Replacing the long-range repulsion in a 14-dot piece of the square lattice by a short-range lower bound

The dots, with one orbital each, lie on a square grid:

     1   2
 3   4   5   6   7
 8   9  10  11  12
    13  14

The 19 nearest-neighbour bonds are 1–2, 3–4–5–6–7, 8–9–10–11–12, 13–14, 1–4, 2–5, 3–8, 4–9, 5–10, 6–11, 7–12, 9–13 and 10–14. The Hamiltonian is H = −t Σ hᵢⱼ + U Σ nᵢ↑nᵢ↓ + Σ Vᵢⱼnᵢnⱼ, where hᵢⱼ = Σσ (c†ᵢσ cⱼσ + h.c.) hops along a bond. Here t = 1 and U = 4, so energies are in units of t. The last sum has each pair of dots once. At r spacings apart, Vᵢⱼ is 1/r rounded to 0.01.

E₀ is the lowest energy of this finite extended Hubbard model with three electrons. How much of the repulsion can a short-range model keep, while staying below it as an operator?

Bounds are rounded outwards (lower ones down, upper ones up), and the uniform repulsion W is rounded down. Errors come from the printed numbers.

Up to one-body terms the repulsion is ½Σᵢⱼ Vᵢⱼnᵢnⱼ, with Vᵢᵢ = U. Some of its rows are:
dot 1: 4.00, 1.00, 0.71, 1.00, 0.71, 0.45, 0.32, 0.45, 0.50, 0.45, 0.35, 0.28, 0.33, 0.32
dot 2: 1.00, 4.00, 0.45, 0.71, 1.00, 0.71, 0.45, 0.35, 0.45, 0.50, 0.45, 0.35, 0.32, 0.33
dot 3: 0.71, 0.45, 4.00, 1.00, 0.50, 0.33, 0.25, 1.00, 0.71, 0.45, 0.32, 0.24, 0.45, 0.35
dot 4: 1.00, 0.71, 1.00, 4.00, 1.00, 0.50, 0.33, 0.71, 1.00, 0.71, 0.45, 0.32, 0.50, 0.45
dot 5: 0.71, 1.00, 0.50, 1.00, 4.00, 1.00, 0.50, 0.45, 0.71, 1.00, 0.71, 0.45, 0.45, 0.50
dot 6: 0.45, 0.71, 0.33, 0.50, 1.00, 4.00, 1.00, 0.32, 0.45, 0.71, 1.00, 0.71, 0.35, 0.45

Put xᵢ = nᵢ − ρᵢ, with ρ = (0.14, 0.1, 0.16, 0.33, 0.26, 0.26, 0.25, 0.16, 0.33, 0.26, 0.26, 0.25, 0.14, 0.1) rounded from the symmetry-averaged density of H's numerical ground state and adjusted so that Σxᵢ = 0; all eigenvalues below are on such neutral vectors. If V − W is positive semidefinite on them, dropping ½x·(V − W)x can only lower the energy. This is Onsager's argument, and it leaves the repulsion W and a one-body potential. The simpler model's ground state, tried in the full H, also gives an upper bound. A uniform on-site W can be as large as V's least eigenvalue, 2.515, whose charge pattern is (0.15, −0.16, 0.15, −0.40, 0.44, −0.25, 0.13, −0.15, 0.40, −0.44, 0.25, −0.13, −0.15, 0.16). With W = 2.51, the dropped term's mean in H's numerical ground state is spread over V's eigenvectors as follows.

eigenvalue v | ⟨x²⟩ along it | ½(v − 2.51)⟨x²⟩
2.515 | 0.2611 | 0.001
2.666 | 0.2499 | 0.019
2.748 | 0.2061 | 0.025
2.805 | 0.1724 | 0.025
2.946 | 0.2086 | 0.045
2.952 | 0.1844 | 0.041
3.114 | 0.1953 | 0.059
3.210 | 0.2223 | 0.078
3.412 | 0.2021 | 0.091
3.603 | 0.1520 | 0.083
4.121 | 0.1405 | 0.113
4.883 | 0.1208 | 0.143
5.521 | 0.0697 | 0.105

A small semidefinite program then chooses, for each of three ranges, a W that is positive semidefinite on neutral vectors and makes that mean nearly least, and V − W ⪰ 0 is checked exactly after rounding. The table has one entry of each symmetry class where some W isn't 0.

dot or pair | V | W on-site | W up to one bond | W up to two bonds
1 | 4.00 | 2.87 | 2.92 | 3.43
2 | 4.00 | 2.70 | 3.03 | 3.29
3 | 4.00 | 2.82 | 3.18 | 3.46
4 | 4.00 | 2.36 | 2.92 | 3.56
5 | 4.00 | 2.34 | 3.03 | 3.37
6 | 4.00 | 2.56 | 2.84 | 3.39
7 | 4.00 | 2.70 | 3.49 | 3.65
1–2 | 1.00 | 0 | 0.18 | 0.47
1–4 | 1.00 | 0 | 0.14 | 0.59
2–5 | 1.00 | 0 | 0.23 | 0.42
3–4 | 1.00 | 0 | 0.19 | 0.59
3–8 | 1.00 | 0 | 0.35 | 0.55
4–5 | 1.00 | 0 | 0.16 | 0.50
4–9 | 1.00 | 0 | 0.13 | 0.58
5–6 | 1.00 | 0 | 0.21 | 0.41
5–10 | 1.00 | 0 | 0.18 | 0.40
6–7 | 1.00 | 0 | 0.23 | 0.55
6–11 | 1.00 | 0 | 0 | 0.44
7–12 | 1.00 | 0 | 0.54 | 0.71
1–3 | 0.71 | 0 | 0 | 0.26
1–5 | 0.71 | 0 | 0 | 0.19
1–9 | 0.50 | 0 | 0 | 0.07
2–4 | 0.71 | 0 | 0 | 0.27
2–6 | 0.71 | 0 | 0 | 0.15
2–10 | 0.50 | 0 | 0 | −0.03
3–5 | 0.50 | 0 | 0 | 0.05
3–9 | 0.71 | 0 | 0 | 0.30
4–6 | 0.50 | 0 | 0 | 0.06
4–10 | 0.71 | 0 | 0 | 0.20
5–7 | 0.50 | 0 | 0 | 0.04
5–11 | 0.71 | 0 | 0 | 0.15
6–12 | 0.71 | 0 | 0 | 0.29

Each interacting model's energy is certified by Cholesky factorization in every spin sector, in about 0.1 s. The best determinant found gives −5.979, which is 0.180 above the last row's upper bound. Errors are measured from that bound, as shares of this correlation energy.

W | largest eigenvalue of V − W | dropped term's mean in H's state | Σ⟨nᵢ↑nᵢ↓⟩ in the simpler model | E₀ ≥ | E₀ ≤ | lower bound's error
none (Hartree) | 5.52 | 3.822 | 0.14 | −10.164 | −5.886 | 2225%
uniform on-site | 3.01 | 0.828 | 0.07 | −7.019 | −6.123 | 478%
on-site | 2.88 | 0.754 | 0.07 | −6.941 | −6.127 | 434%
up to one bond | 1.97 | 0.307 | 0.06 | −6.479 | −6.144 | 178%
up to two bonds | 0.62 | 0.094 | 0.06 | −6.254 | −6.157 | 53%
all of V | 0.00 | 0.000 | 0.06 | −6.160 | −6.159 | –

Cutting V off in the fluctuations x, while keeping the one-body potential, isn't safe. Taking U alone or U and the bonds' Vᵢⱼ as W leaves least eigenvalues of −1.49 and −1.33 in V − W, and gives energies of about −5.228 and −5.839, both above E₀.